The saturation field of the spin-½ Heisenberg J₂–J₃ chain

Each site n ∈ ℤ has a spin Sₙ of length ½ (ħ = 1), and

H = H₀ − h Sᶻ_total, with H₀ = Σₙ [Sₙ·Sₙ₊₂ + 0.5 Sₙ·Sₙ₊₃].

Bracket h_sat, the least h at which the polarized state is a ground state.

Upper bounds are rounded up.

The polarized state has ⟨H₀⟩ = 1/4 + 0.5 × 1/4 = 0.375 per site. A magnon (one spin lowered by a step) of momentum k costs h + T(k), with T(k) = −1.5 + cos 2k + 0.5 cos 3k.

With u = cos k, h + T = h + 2u³ + 2u² − 1.5u − 2.5. This is h at k = 0 and h − 1 at k = π. Over all k, the largest root in h occurs at k ≈ 0.414π. Below it a magnon lowers the energy, so h_sat ≥ h₁ = (100 + 13√13)/54 ≈ 2.71985.

For each spin let ν = ½ − Sᶻ and β = S⁺. Then, summing the quadratic form over sites, H = const + β†(h + T)β + V, with

V = Σₙ [νₙνₙ₊₂ + 0.5 νₙνₙ₊₃].

Every part is nonnegative at h₁, so h_sat = h₁ exactly.

For comparison, H is the sum of the translates of

K = (1/2) (S₁·S₃ + S₂·S₄ + S₁·S₄) − h[(1/4) (Sᶻ₁ + Sᶻ₂ + Sᶻ₃ + Sᶻ₄)],

whose polarized state lies below all its states with 1, 2, 3 and 4 magnons beyond h ≈ 3.4142, 2.366, 1.138 and 0.000, so h_sat ≤ 3.415. Adding to K the best terms that cancel between translates gives 2.71986.

With coupling g on Sₙ·Sₙ₊₃, the cluster S₁…S₆ confirms each h₁ as h_sat to 0.00001:

g | h₁ | reached at
−0.5 | (46 + 13√13)/54 ≈ 1.7199 | k ≈ 0.586π
0.25 | 125/54 ≈ 2.3148 | cos k = 1/6
0.75 | 3.1670 | k ≈ 0.395π
1 | (133 + 20√10)/54 ≈ 3.6342 | k ≈ 0.383π
1.5 | 4.5960 | k ≈ 0.369π
2 | 5.5747 | k ≈ 0.361π